Making a bootstrap see the offset charge of two capacitively coupled Josephson junctions

Superconducting islands 1 and 2 and the ground, 0, are joined by the junctions 1–0 and 1–2 (area 0.5). A junction of the default area, 1, has capacitance C and Josephson energy 0.5, in units of e²/2C. A further capacitance 2C joins each of 1–0 and 2–0. H = 4(n − g)ᵀc⁻¹(n − g) + V, where c is the capacitance matrix in units of C, nⱼ = −i ∂/∂φⱼ counts Cooper pairs, with no cut-off, the offset charges are g = (0.3, 0), and
  V = −0.5 cos φ₁ − 0.25 cos(φ₁ − φ₂).
Bound the ground energy E₀.

Bounds, including those on the charging energy, ε and the shift, are rounded outwards (lower ones down, upper ones up). Gaps and percentages come from the printed numbers.

Here c = [3.5, −0.5; −0.5, 2.5], so the charging energy at g = 0 is (20n₁² + 8n₁n₂ + 28n₂²)/17. With the offsets it is (100n₁² + 40n₁n₂ + 140n₂² − 60n₁ − 12n₂ + 9)/85. With uⱼ = exp(iφⱼ), n − g has the same commutators as n, so squares alone can't prove more than the ground energy at g = 0. But charges are integers, which makes each of these products P nonnegative:
  n₁(n₁ − 1), n₂(n₂ − 1), (n₁ + n₂)(n₁ + n₂ − 1), (n₁ − n₂)(n₁ − n₂ − 1)

Subtracting
  0.3n₁(n₁ − 1)
leaves the charging energy (149n₁² + 80n₁n₂ + 280n₂² − 69n₁ − 24n₂ + 18)/170, which is at least 0.0587 for all real n. Its offset can only raise the energy, so E₀ ≥ 0.0587 + min ε, where ε is the local energy of any exp F under (149n₁² + 80n₁n₂ + 280n₂²)/170 + V. Take
  F = 0.37 cos φ₁ + 0.11 cos(φ₁ − φ₂)
  ∂₁F = −0.37 sin φ₁ − 0.11 sin(φ₁ − φ₂)
  ∂₂F = 0.11 sin(φ₁ − φ₂)
  ε = (−246210 − 597400 cos φ₁ − 88726 cos φ₂ + 203981 cos 2φ₁ − 82200 cos(φ₁ − φ₂) + 88726 cos(2φ₁ − φ₂) + 42229 cos(2φ₁ − 2φ₂))/3400000
A sum of squares proves ε ≥ −0.26, so E₀ ≥ −0.2013. With more harmonics,
  F = 0.49 cos φ₁ + 0.02 cos φ₂ − 0.02 cos 2φ₁ + 0.12 cos(φ₁ − φ₂) − 0.01 cos(2φ₁ − φ₂)
  ε = (−412225 − 181920 cos φ₁ − 18248 cos φ₂ + 120149 cos 2φ₁ + 18304 cos(φ₁ + φ₂) + 5044 cos(φ₁ − φ₂) + 1120 cos 2φ₂ − 58408 cos 3φ₁ − 640 cos(2φ₁ + φ₂) − 14376 cos(2φ₁ − φ₂) + 11520 cos(φ₁ − 2φ₂) + 2384 cos 4φ₁ − 35748 cos(3φ₁ − φ₂) + 49456 cos(2φ₁ − 2φ₂) + 2064 cos(4φ₁ − φ₂) − 10992 cos(3φ₁ − 2φ₂) + 716 cos(4φ₁ − 2φ₂))/3400000
Now ε ≥ −0.18, so E₀ ≥ −0.1213. On the charge states (−1, 0), (−1, 1), (0, 0), (1, −1), (1, 0),
  H = [169/85, 0, −0.25, 0, 0; 0, 257/85, −0.125, 0, 0; −0.25, −0.125, 9/85, −0.125, −0.25; 0, 0, −0.125, 161/85, 0; 0, 0, −0.25, 0, 49/85],
and the vector (0.12, 0.04, 1, 0.06, 0.41) gives E₀ ≤ −0.0395.

Level L imposes ⟨O†O⟩ ≥ 0 on products of up to L of V's exponentials, or up to L − 1 and one charge, and ⟨O†PO⟩ ≥ 0 on products of up to L − 1. The duals are checked exactly. The gap is the distance to the best upper bound, relative to the shift E₀(g) − E₀(0) ≈ 0.0669.

L | free moments | lower bound without P | with P | gap | seconds
1 | 15 | −0.186 | −0.150 | 1.6 | 0.03
2 | 67 | −0.1154 | −0.0503 | 0.067 | 0.2
3 | 167 | −0.112865 | −0.045919 | 0.0012 | 2
4 | 315 | −0.1127874 | −0.04583937 | 1.5×10⁻⁵ | 24

A trial state with all |nⱼ| ≤ 15 gives E₀ ≤ −0.04583838. At g = 0, the last bound without P and a similar trial state put E₀(0) in [−0.1127874, −0.11278521], so the shift lies in [0.06694584, 0.06694902]. At level 2 the heaviest term with P is about 0.49 O†PO, with P = n₁(n₁ − 1) and O ≈ 1 − 0.1u₁ − 0.1u₁⁻¹, rounded to tenths and without any smaller terms.

kept at level 3 (selected cases) | lower bound | part of the full gain
no P | −0.11287 | 0%
only ⟨P⟩ ≥ 0 | −0.07961 | 49.7%
⟨O†PO⟩ with up to one exponential | −0.04780 | 97.2%
only single islands' P | −0.04595 | 99.96%
only P = n₁(n₁ − 1) | −0.04696 | 98.4%
only P = n₂(n₂ − 1) | −0.11287 | 0%
only P = (n₁ + n₂)(n₁ + n₂ − 1) | −0.05886 | 80.7%
everything | −0.04592 | 100%

The last optimum without P has ⟨n⟩ = g, and its least ⟨P⟩ is ⟨(n₁ + n₂)(n₁ + n₂ − 1)⟩ = −0.14, which no integer charge allows.

As the first offset varies:

g₁ | E₀, from level 3 and a trial state
0 | [−0.112865, −0.112785]
0.1 | [−0.10456, −0.10443]
0.2 | [−0.08077, −0.08060]
0.4 | [−0.010996, −0.010969]